Handy–Bessis bounds for a superconducting island with Josephson energy −6 sin φ + cos 2φ + 25 sin 2φ − 6 sin 3φ

A superconducting island has H = 4n² + V in units of its charging energy e²/2C, with V = −6 sin φ + cos 2φ + 25 sin 2φ − 6 sin 3φ. The phase φ has period 2π, and n = −i d/dφ counts Cooper pairs, with no cut-off. V has a local minimum of −33.6 at φ ≈ 2.40; a local minimum of −17.4 at φ ≈ −0.943; a local maximum of 16.9 at φ ≈ 0.889; a local maximum of 33.9 at φ ≈ −2.43. Bound the lowest level, E₀.

Bounds, including derived ones, are rounded outwards (lower ones down, upper ones up). Widths come from the printed numbers.

The lowest state has no node, so cₜ = ∫ψ cos tφ dφ and sₜ = ∫ψ sin tφ dφ are the moments of a positive measure. For a test function h, (H − E)h = R with
  R = −4h″ + (−6 sin φ + cos 2φ + 25 sin 2φ − 6 sin 3φ − E)h.
At E = E₀, ∫Rψ dφ = 0. Taking h = cos tφ and sin tφ gives
  0.5cₜ₊₂ + [4t² − E]cₜ + 0.5cₜ₋₂ − 3sₜ₊₃ + 12.5sₜ₊₂ − 3sₜ₊₁ + 3sₜ₋₁ − 12.5sₜ₋₂ + 3sₜ₋₃ = 0
  3cₜ₊₃ − 12.5cₜ₊₂ + 3cₜ₊₁ − 3cₜ₋₁ + 12.5cₜ₋₂ − 3cₜ₋₃ + 0.5sₜ₊₂ + [4t² − E]sₜ + 0.5sₜ₋₂ = 0
With c₀ = 1, in terms of E, c₁, s₁, c₂, s₂ and c₃,
  s₃ = (−E − 6s₁ + c₂ + 25s₂)/6
  c₄ = (36 + E − 150c₁ − 36s₁ + 12Es₁ − c₂ − 25s₂ + 150c₃)/36
  s₄ = (−25E + 54c₁ − 12Ec₁ + 25c₂ + 553s₂ + 6c₃)/36
  c₅ = (25E − 1686c₁ + 6Ec₁ − 450s₁ + 150Es₁ − 25c₂ − 1165s₂ + 36Es₂ + 1764c₃)/108
  s₅ = (6 − 49E + 100c₁ − 25Ec₁ + 15s₁ + Es₁ + 145c₂ − 6Ec₂ + 1075s₂ + 25c₃)/18

Their Toeplitz matrix must be positive. Where that fails, some h has R > 0, which the integral above forbids at E₀. At E = −24,
  h = 80 − 40 sin φ − 20 cos 2φ − 40 sin 2φ + cos 3φ + 20 sin 3φ
  h″ = 40 sin φ + 80 cos 2φ + 160 sin 2φ − 9 cos 3φ − 180 sin 3φ
  R = 1470 − 9.5 cos φ − 1582.5 sin φ − 780 cos 2φ + 403 sin 2φ + 440 cos 3φ + 760 sin 3φ + 430 cos 4φ − 273 sin 4φ − 369.5 cos 5φ + 82.5 sin 5φ + 60 cos 6φ − 3 sin 6φ
R is positive, with minimum 51 at φ ≈ 2.36. As h > 0 too, the local energy E + R/h exceeds E, and E₀ > −24 (Barta).
At E = −10,
  h = 3.3 + 5 cos φ − 4.7 sin φ − 2 sin 2φ − cos 3φ − sin 3φ
  h″ = −5 cos φ + 4.7 sin φ + 8 sin 2φ + 9 cos 3φ + 9 sin 3φ
  R = 25.1 + 12.75 cos φ − 8.75 sin φ + 6.3 cos 2φ − 2.5 sin 2φ + 9.25 cos 3φ − 5.65 sin 3φ + 7.9 cos 4φ − 13 sin 4φ + 6 cos 5φ − 13 sin 5φ − 3 cos 6φ + 3 sin 6φ
R is positive, with minimum 0.12 at φ ≈ 1.85. Here h changes sign at φ ≈ −2.92 and 1.46. Kept only where h < 0, so that hR < 0, the test function is a trial state of energy below E, so E₀ < −10.
The table has the best bounds found as more moments are used, each with an exactly checked h. Diagonalization guides the search for E. The interval's width is relative to the first excitation energy, E₁ − E₀ ≈ 11.7.

moments up to | matrix size | E₀ | width | seconds
harmonic 4 | 5 | [−31.9, 18.6] | 4.3 | 0.04
harmonic 6 | 7 | [−22.0, −12.3] | 0.83 | 0.04
harmonic 8 | 9 | [−18.8, −17.2] | 0.14 | 0.06
harmonic 10 | 11 | [−18.13, −17.96] | 0.015 | 0.09
harmonic 12 | 13 | [−18.049, −18.036] | 0.0011 | 0.1
harmonic 14 | 15 | [−18.04286, −18.04221] | 5.6×10⁻⁵ | 0.2
harmonic 16 | 17 | [−18.042552, −18.042524] | 2.4×10⁻⁶ | 0.2
harmonic 20 | 21 | [−18.0425381, −18.0425379] | 1.7×10⁻⁸ | 0.4

Perturbation theory about the free island multiplies its lowest state by 1 + h₁ + h₂ + …, with
  h₁ = (72 sin φ − 3 cos 2φ − 75 sin 2φ + 8 sin 3φ)/48
Its partial sums, of the terms as rounded, compare with the best bounds on E₀ as follows.

order | energy term | sum | (sum − nearer bound)/(E₁ − E₀)
0 and 1 | 0 | 0 | 1.5
2 | −393/16 ≈ −24.56 | −24.56 | −0.56
3 | −13/32 ≈ −0.41 | −24.97 | −0.59
4 | ≈ −68.71 | −93.68 | −6.5
5 | ≈ 4.48 | −89.20 | −6.1
6 | ≈ 180.60 | 91.40 | 9.4

Let E* be the lowest level for V = −3 sin φ + cos 2φ + 25 sin 2φ − 6 sin 3φ. With test functions h,
  R = −4h″ + (−3 sin φ + cos 2φ + 25 sin 2φ − 6 sin 3φ − E)h
  0.5cₜ₊₂ + [4t² − E]cₜ + 0.5cₜ₋₂ − 3sₜ₊₃ + 12.5sₜ₊₂ − 1.5sₜ₊₁ + 1.5sₜ₋₁ − 12.5sₜ₋₂ + 3sₜ₋₃ = 0
  3cₜ₊₃ − 12.5cₜ₊₂ + 1.5cₜ₊₁ − 1.5cₜ₋₁ + 12.5cₜ₋₂ − 3cₜ₋₃ + 0.5sₜ₊₂ + [4t² − E]sₜ + 0.5sₜ₋₂ = 0
  s₃ = (−E − 3s₁ + c₂ + 25s₂)/6
  c₄ = (18 + E − 150c₁ − 39s₁ + 12Es₁ + 17c₂ − 25s₂ + 150c₃)/36
  s₄ = (−25E + 54c₁ − 12Ec₁ + 75s₁ + 25c₂ + 571s₂ + 6c₃)/36
At E = −22,
  h = 207 + 60 cos φ − 80 sin φ − 100 sin 2φ + cos 3φ + 40 sin 3φ
  h″ = −60 cos φ + 80 sin φ + 400 sin 2φ − 9 cos 3φ − 360 sin 3φ
  R = 3304 + 1540.5 cos φ − 1903.5 sin φ + 267 cos 2φ + 1106.5 sin 2φ + 938 cos 3φ + 1788 sin 3φ + 1070 cos 4φ − 231.5 sin 4φ − 799.5 cos 5φ + 32.5 sin 5φ + 120 cos 6φ − 3 sin 6φ
R is positive, with minimum 28 at φ ≈ 2.35. Also h > 0, so E* > −22.
Moments up to harmonic 20 put E* in [−16.1104067, −16.1104066], and E* − E₀ in [1.9321312, 1.9321315].